Building a superpotential for a Song–Lin-type potential for bottom–charm mesons, one function at a time

In the continuum in three dimensions, H = −0.4∇² + V(r), in GeV and GeV⁻¹, for a reduced mass of 1.25, with V(r) = −0.9/√r + 0.5√r. Bound the lowest level E with ℓ = 0 and with ℓ = 1 by factorizing H. Errors are relative to the kinetic energy.

Bounds are rounded outwards (lower ones down, upper ones up). Errors come from the printed numbers, unless stated otherwise.

For ℓ = 0 and any φ(r), let A = d/dr − 1/r + φ. On reduced radial functions H = 0.4A†A + L, where L = V + 0.4(φ′ + 2φ/r − φ²), so E ≥ inf L (Barta), as A†A ≥ 0. If the solution of Au = 0 has a finite norm and energy, it gives the upper bound ⟨L⟩. Maximizing inf L is a convex problem. Of 29 candidate terms, each step adds the one that does best and can be rounded and proved in interval arithmetic, with near ties going to the shorter formula. A few of the others, picked by rank, are compared with it, using unrounded and uncertified optima. The tables give each step's bounds, L at a few radii, and the time to round and prove the lower bound. Errors are measured from the middle of the node count's interval.

1. Alone, r^(1/4) leaves an error of 13%. Using a constant instead would make it 2.9 times as large, and using 1/(5 + r) instead would make it 4.3 times as large. With φ = 0.9r^(1/4), L = 0.81/r^(3/4) − 0.9/√r + 0.176√r ≥ 0.076, tightest at r ≈ 1.3. Here u = r exp(−0.72r^(5/4)).
2. Adding r e^(−0.2r) removes 87% of the error. That gain would be 99% as large with r/√(4 + r²), 12% with 1/(2 + r) and under 1% with 1/r. With φ = 0.62r^(1/4) + 0.252r e^(−0.2r), L = 0.558/r^(3/4) − 0.9/√r + 0.34624√r + 0.3024e^(−0.2r) − 0.02016r e^(−0.2r) − 0.124992r^(5/4) e^(−0.2r) − 0.0254016r²e^(−0.4r) ≥ 0.1145, tightest at r ≈ 0.76 and 2.4. Here u = r exp(−0.496r^(5/4) + 6.3e^(−0.2r) + 1.26r e^(−0.2r)).
3. Adding r/√(0.25 + r²) removes 70% of the error. That gain would be 82% as large with r/(1 + r²), 17% with 1/(0.5 + r) and under 1% with 1/r. With φ = 0.436r^(1/4) + 0.297r e^(−0.2r) + 0.1528r/√(0.25 + r²), φ′ = 0.109/r^(3/4) + 0.0594(5 − r)e^(−0.2r) + 0.3056/(1 + 4r²)^(3/2) and L ≥ 0.1185, tightest at r ≈ 0.81 and 2.0.

A validated node count gives 0.1202300 < E < 0.1202301, with a kinetic energy near 0.353.
step | lower | error | upper | error | L(0.2) | L(0.75) | L(1.4) | L(2.2) | L(4) | time
1 | 0.076 | 13% | 0.1229 | 0.76% | 0.775 | 0.118 | 0.077 | 0.103 | 0.188 | 9 ms
2 | 0.1145 | 1.6% | 0.120323 | 0.026% | 0.2778 | 0.1146 | 0.1175 | 0.1152 | 0.1396 | 40 ms
3 | 0.1185 | 0.49% | 0.120286 | 0.016% | 0.1202 | 0.1185 | 0.1192 | 0.1187 | 0.1586 | 70 ms

Refitting without one term multiplies the final unrounded error by ∞ (r^(1/4)), 20 (r e^(−0.2r)) and 3.2 (r/√(0.25 + r²)). At step 3 the dual optimum (uncertified), the lowest-energy distribution that these terms can't rule out, puts probabilities 0.027, 0.410 and 0.563 at r ≈ 0.228, 0.791 and 2.03. Its ⟨r⟩ ≈ 1.47 and ⟨V⟩ ≈ −0.232 compare with the true 1.48 and −0.233.

For ℓ = 1, L = V + 0.4(φ′ + 4φ/r − φ²).

1. Alone, r^(1/4) leaves an error of 8.9%. Using a constant instead would make it 2.3 times as large, and using 1/(10 + r) instead would make it 3.3 times as large. With φ = 0.75r^(1/4), L = 1.275/r^(3/4) − 0.9/√r + 0.275√r ≥ 0.506, tightest at r ≈ 2.3. Here u = r² exp(−0.6r^(5/4)).
2. Adding r e^(−0.1r) removes 94% of the error. That gain would be 99% as large with r/√(25 + r²). With φ = 0.46r^(1/4) + 0.18r e^(−0.1r), L = 0.782/r^(3/4) − 0.9/√r + 0.41536√r + 0.36e^(−0.1r) − 0.0072r e^(−0.1r) − 0.06624r^(5/4) e^(−0.1r) − 0.01296r²e^(−0.2r) ≥ 0.5348, tightest at r ≈ 1.7 and 4.0. Here u = r² exp(−0.368r^(5/4) + 18e^(−0.1r) + 1.8r e^(−0.1r)).
3. Adding r/(0.25 + r²) removes 66% of the error. That gain would be 86% as large with r e^(−0.25r²). With φ = 0.53r^(1/4) + 0.1475r e^(−0.1r) − 0.073r/(0.25 + r²), φ′ = 0.1325/r^(3/4) + 0.01475(10 − r)e^(−0.1r) + 0.292(1 + 2r)(2r − 1)/(1 + 4r²)² and L ≥ 0.5361, tightest at r ≈ 1.4 and 3.2.

A validated node count gives 0.53676846 < E < 0.53676847, with a kinetic energy near 0.346.
step | lower | error | upper | error | L(0.7) | L(1.6) | L(2.5) | L(3.6) | L(6) | time
1 | 0.506 | 8.9% | 0.5390 | 0.64% | 0.820 | 0.533 | 0.507 | 0.535 | 0.639 | 9 ms
2 | 0.5348 | 0.57% | 0.536795 | 0.0077% | 0.5795 | 0.5349 | 0.5359 | 0.5351 | 0.5459 | 30 ms
3 | 0.5361 | 0.19% | 0.5367765 | 0.0023% | 0.54127 | 0.53621 | 0.53632 | 0.53627 | 0.5532 | 60 ms

At step 3 the dual optimum (uncertified), the lowest-energy distribution that these terms can't rule out, puts probabilities 0.291 and 0.709 at r ≈ 1.28 and 3.08. Its ⟨r⟩ ≈ 2.56 and ⟨V⟩ ≈ 0.192 compare with the true 2.57 and 0.191.

These factorizations alone put the excitation energy between 0.4158 and 0.4183.